Rydberg blockade on a 21-site patch of the honeycomb lattice, at detuning Δ = 3

21 atoms sit on a triangular grid of spacing 1 (dots are empty):
 .   .   .   .   .   .   1
   .   2   3   .   4   5
 6   7   .   8   9   .  10
   .  11  12   .  13  14
 .   .   .  15  16   .   .
   .   .  17   .  18   .
 .   .   .  19  20   .   .
   .   .   .   .  21   .
A radius of 1.3 blockades 24 pairs: 1–5, 2–3, 2–7, 3–8, 4–5, 4–9, 5–10, 6–7, 7–11, 8–9, 8–12, 9–13, 10–14, 11–12, 12–15, 13–14, 13–16, 15–16, 15–17, 16–18, 17–19, 18–20, 19–20, 20–21. No such pair may be doubly excited. In units of half the Rabi frequency, H = −Σ σˣᵢ − Δk on the allowed configurations, where k counts excited atoms and Δ = 3. Bound the lowest energy E₀.

Bounds, including those on Hψ/ψ, ⟨k⟩ and the cliques' levels, are rounded outwards (lower ones down, upper ones up). Widths come from the printed bounds.

Keeping the blockade only inside the cliques {1,5}, {2,3}, {4,9}, {6,7}, {8}, {10,14}, {11,12}, {13}, {15}, {16,18}, {17,19}, {20,21} enlarges the space, which can only lower the energy. Each clique is then a superatom whose drive grows as √size, with lowest level −(3 + √(9 + 4×2))/2 > −3.562 and −(3 + √(9 + 4×1))/2 > −3.303, so E₀ ≥ −9×3.562 − 3×3.303 = −41.967.

Off-diagonal elements are ≤ 0, so E₀ ≥ min Hψ/ψ for any ψ > 0 (Barta). The N(k) configurations with k excitations leave at most F(k) atoms free to be excited. Take ψ = 2ᵏ. Then Hψ/ψ (last column) is lowest for an excited set that leaves the most free:
k | N | such a set | its free atoms | F | −k/2 − 3k − 2F ≥
0 | 1 | {} | {1…21} | 21 | −42
1 | 21 | {1} | {2,3,4,6…21} | 19 | −41.5
2 | 186 | {1,4} | {2,3,6,7,8,10…21} | 17 | −41
3 | 910 | {1,2,6} | {4,8…21} | 15 | −40.5
4 | 2709 | {1,2,4,6} | {8,10…21} | 13 | −40
5 | 5109 | {1,2,4,6,8} | {10,11,13…21} | 11 | −39.5
6 | 6188 | {1,2,4,6,8,11} | {10,13…21} | 10 | −41
7 | 4800 | {1,2,4,6,8,10,11} | {13,15…21} | 8 | −40.5
8 | 2340 | {1,2,4,6,8,10,11,13} | {15,17…21} | 6 | −40
9 | 692 | {1,2,4,6,8,10,11,13,15} | {18,19,20,21} | 4 | −39.5
10 | 123 | {1,2,4,6,8,10,11,13,18,21} | {15,17,19} | 3 | −41
11 | 15 | {1,2,4,6,8,10,11,13,15,18,19} | {21} | 1 | −40.5
12 | 1 | {1,2,4,6,8,10,11,13,15,18,19,21} | {} | 0 | −42
So this ψ gives E₀ ≥ −42.00. From above, ψ = 4.8ᵏ weights the rows by N×23.04ᵏ, mostly k = 9 (2.9%), k = 10 (11.9%), k = 11 (33.4%) and k = 12 (51.3%). The unrounded weights give ⟨k⟩ ≥ 11.321, so E₀ ≤ −(3 + 2/4.8)⟨k⟩ ≤ −38.68.

Now let ψ be any function of k. Barta gives E₀ ≥ −40.69 if every ratio r(k) = ψ(k+1)/ψ(k) has F(k)r(k) ≤ 40.69 − 3k − k/r(k−1). Rounding each down:
  r(0) = 40.69/21 → 1.937
  r(1) = (40.69 − 3 − 1/1.937)/19 → 1.956
  r(2) = (40.69 − 6 − 2/1.956)/17 → 1.98
  r(3) = (40.69 − 9 − 3/1.98)/15 → 2.011
  r(4) = (40.69 − 12 − 4/2.011)/13 → 2.053
  r(5) = (40.69 − 15 − 5/2.053)/11 → 2.114
  r(6) = (40.69 − 18 − 6/2.114)/10 → 1.985
  r(7) = (40.69 − 21 − 7/1.985)/8 → 2.02
  r(8) = (40.69 − 24 − 8/2.02)/6 → 2.121
  r(9) = (40.69 − 27 − 9/2.121)/4 → 2.361
  r(10) = (40.69 − 30 − 10/2.361)/3 → 2.151
  r(11) = (40.69 − 33 − 11/2.151)/1 → 2.576
and finally 40.69 − 36 − 12/2.576 ≈ 0.032 ≥ 0. This is a tridiagonal eigenproblem with squared off-diagonals (k+1)F(k) = 21, 38, 51, 60, 65, 66, 70, 64, 54, 40, 33, 12. Rayleigh's upper bound replaces F(k) by its mean (k+1)N(k+1)/N(k), giving 21, 2²×186/21 ≈ 35.4, 3²×910/186 ≈ 44.0, 4²×2709/910 ≈ 47.6, 5²×5109/2709 ≈ 47.1, 6²×6188/5109 ≈ 43.6, 7²×4800/6188 ≈ 38.0, 8²×2340/4800 ≈ 31.2, 9²×692/2340 ≈ 24.0, 10²×123/692 ≈ 17.8, 11²×15/123 ≈ 14.8, 12²×1/15 ≈ 9.60.

Or each excited atom brings its own factor:
atoms | neighbours | factor | true occupation ≈
1, 6, 21 | 1: {5} | 2.84 | 0.92
2, 10, 19 | 2: {3,7} | 2.84 | 0.91
3, 14, 17 | 3: {2,8} | 0.68 | 0.001
4, 11, 18 | 4: {5,9} | 2.84 | 0.92
5, 7, 20 | 5: {1,4,10} | 0.68 | <0.0001
8, 13, 15 | 8: {3,9,12} | 2.84 | 0.91
9, 12, 16 | 9: {4,8,13} | 0.68 | <0.0001
Of the 23,095 configurations, none is worse than the first of these three:
  {3,5,7,9,12,14,16,17,20} excited, none free: −27 − 9/0.68 ≥ −40.236
  {1,2,4,6,8,10,11,13,15,18,19,21} excited, none free: −36 − 12/2.84 ≥ −40.226
  none excited, all free: −12×2.84 − 9×0.68 ≥ −40.200
So E₀ ≥ −40.236, against −42.00 with one factor.

Barta's and Rayleigh's bounds, each optimized separately, with parameters counted after symmetry and widths relative to the 3.63998 that driving provably gains below −36:
  ψ(k), from the two tridiagonal eigenvalues (12 parameters): [−40.6830, −38.6990], 55%
  a factor per excited atom (7 parameters): [−40.2232, −39.6397], 16%
  × a function of k (18 parameters, 0.1 s): [−39.8310, −39.6397], 5.3%
  × a factor per free atom (24 parameters, 0.8 s): [−39.6429, −39.6399], 0.082%
  × pair factors at distance 2 in the blockade graph (33 parameters, 2 s): [−39.64092, −39.63998], 0.026%
  eigenvector (all 23,095 configurations): [−39.63999, −39.63998]

Elsewhere ψ(k) gives [−4.72, −4.48] at Δ = −4, [−15.22, −12.51] at Δ = 0, [−30.66, −27.60] at Δ = 2 and [−240.61, −240.47] at Δ = 20. For large Δ the ends approach −12Δ − 12/Δ and −12Δ − 9.60/Δ.